The valence s population of Ga in GaS⁻ from energy bounds alone

GaS⁻ has a bond of 2.15 Å, with z pointing from Ga to S. Ĥ is the Coulomb Hamiltonian of 10 electrons (38 more are frozen) in 8 orbitals: 10σ² 11σ² 5π⁴ 12σ² of Hartree–Fock (RHF) in aug-cc-pVDZ, and the 3 virtual combinations closest to the STO-3G space. Its rounded integrals define a finite-basis problem, not the continuum one. Energies are in mEh, with totals counted from E(RHF) = −2320.834 Eh. The Fock levels are 10σ −654 (83% on S), 11σ −273 (55% on Ga), 5π −134 (86% on S), 12σ −106 (67% on Ga), 6π 347 (86% on Ga) and 13σ 580 (63% on Ga). Percentages are uncertified weights of orbitals on atoms and, below, of vectors in excitations i → a of the RHF determinant (only the largest are listed).

ψ is the lowest of 328 ¹A₁ states (in C₂v), and A is the valence s population of Ga, the number of electrons in that atomic orbital. Operators are projected on these states. Atomic orbitals are the valence STO-3G functions, projected on the active orbitals and Löwdin-orthogonalized. Enclose ⟨A⟩ in ψ from the concavity of the lowest energy of Ĥ + λA, using a sharp floor under the second level and these trial states, found anew at each λ in fixed orbitals: configuration interaction truncated by excitation rank. Bounds are rounded outwards. Widths are taken from the printed bounds; other table entries, intermediate steps and diagnostics use unrounded values.

As exceptions, the worked example's bounds on ⟨A⟩, its δ, each λ* and ratios quoted in the text come from the printed numbers. The Ritz bound U is rounded up, and Temple's L down.

Shell by shell, RHF gives 2×0.0917 (10σ) + 2×0.5464 (11σ) + 2×0.2766 (12σ) ≈ 1.829. A's spectrum lies between A₋ = 0 and A₊ = 2. With ψ as a trial state, the lowest ¹A₁ level of Ĥ + λ(A − 1.83) obeys E₀(λ) ≤ E₀(0) + λ(⟨A⟩ − 1.83). So ⟨A⟩ is enclosed by a Ritz bound U ≥ E₀(0) and Temple's L = E − σ²/(β − E) ≤ E₀(±λ), where E and σ are a trial state's mean energy and spread. β is the second level (at λ = 0, 91% 5π → 6π) rounded down, and is proved by an untimed Cholesky factorization after lifting the lowest state. λ is in mEh.

CISDT (127 functions) has U = −41.93. At λ = 100, L = −46.738 − 41.231²/(177 + 46.738) ≈ −54.34, so ⟨A⟩ ≥ 1.83 + (−54.34 + 41.93)/100 ≈ 1.70. At λ = −200, L = −47.633 − 34.992²/(168 + 47.633) ≈ −53.32, so ⟨A⟩ ≤ 1.83 + (−41.93 + 53.32)/200 ≈ 1.89.
λ | E | σ | β | L | ⟨A⟩
−1000 | −139.65 | 35.3 | 66 | −145.72 | ≤ 1.94
−500 | −74.82 | 33.4 | 136 | −80.13 | ≤ 1.91
−200 | −47.63 | 35.0 | 168 | −53.32 | ≤ 1.89
−100 | −42.89 | 36.3 | 175 | −48.93 | ≤ 1.90
−50 | −41.84 | 37.1 | 178 | −48.11 | ≤ 1.96
0 | −41.93 | 38.2 | 179 | −48.54 | –
20 | −42.35 | 38.7 | 179 | −49.11 | ≥ 1.47
50 | −43.44 | 39.5 | 179 | −50.47 | ≥ 1.65
100 | −46.74 | 41.2 | 177 | −54.34 | ≥ 1.70
200 | −60.80 | 46.8 | 160 | −70.71 | ≥ 1.68
500 | −263.35 | 128 | −275 | none | –

Summed over excited states, the uncertified curvature −E₀″(0) is χ = 2×0.212²/504 (76% 12σ → 13σ) + 2×0.162²/585 (65% 11σ → 13σ) + 2×0.139²/669 (44% 5π² → 6π²) + 2×0.151²/680 (37% 5π² → 6π²) + … ≈ 0.000574. If the uncertainty δ = U − L(0) = 6.61 and χ stayed constant, ±λ would give a width of 2δ/λ + χλ, which is least, 0.17, at λ* = √(13.22/0.000574) ≈ 150. Of the actual 0.19, rounding aside, about 50% comes from the errors of L, 43% from curvature and the rest from the error of U.

For each trial space, trying round λ in a range set by λ*, the excitation gap and A's spread, and with the width in units of 0.0160, the distance from RHF's 1.8293 to the uncertified true 1.8133:
trial | dimension | ms each | δ | λ* | best λ tried | lower | upper | width
RHF | 1 | <0.1 | 220 | 880 | 200, −500 | 0.3 | A₊ | 110
CISD | 44 | 0.2 | 23 | 280 | 200, −500 | 1.59 | 1.96 | 23
CISDT | 127 | 0.4 | 6.6 | 150 | 100, −200 | 1.70 | 1.89 | 12
CISDTQ | 251 | 2 | 0.86 | 55 | ±50 | 1.781 | 1.845 | 4.0
CISDTQ5 | 309 | 2 | 0.048 | 13 | ±10 | 1.805 | 1.821 | 1.0

From CISDT to CISDTQ5, δ shrinks 140-fold and the width 12-fold. The RHF value, 1.8293, is first excluded by CISDTQ5, and that proves that correlation in this space lowers ⟨A⟩ by 0.008 to 0.025. Of the uncertified shift, −0.0160, changes of occupation (chiefly 11σ −0.025, 5π −0.046, 12σ −0.032, 6π +0.080 and 13σ +0.025) supply −0.0207. The other 0.0047 is off-diagonal, A_pq times the density matrix, with its largest terms from 12σ–13σ (2×0.154×0.0342 ≈ 0.011), 11σ–12σ (2×0.389×(−0.0105) ≈ −0.0082) and 11σ–13σ (2×0.216×0.0111 ≈ 0.0048).

Varying Ga–S, with new orbitals but λ kept near its best value above, CISDTQ5 gives:
Ga–S | RHF value | β − U | δ | λ | lower | upper
1.90 Å | 1.767 | 268 | 0.026 | ±10 | 1.752 | 1.764
2.15 Å | 1.829 | 222 | 0.048 | ±10 | 1.805 | 1.821
2.50 Å | 1.89 | 168 | 0.065 | ±20 | 1.853 | 1.871
2.90 Å | 1.931 | 123 | 0.037 | ±10 | 1.884 | 1.897
3.40 Å | 1.961 | 84 | 0.0042 | ±5 | 1.9052 | 1.9094

So ⟨A⟩ rises at each step from 1.90 Å to 3.40 Å.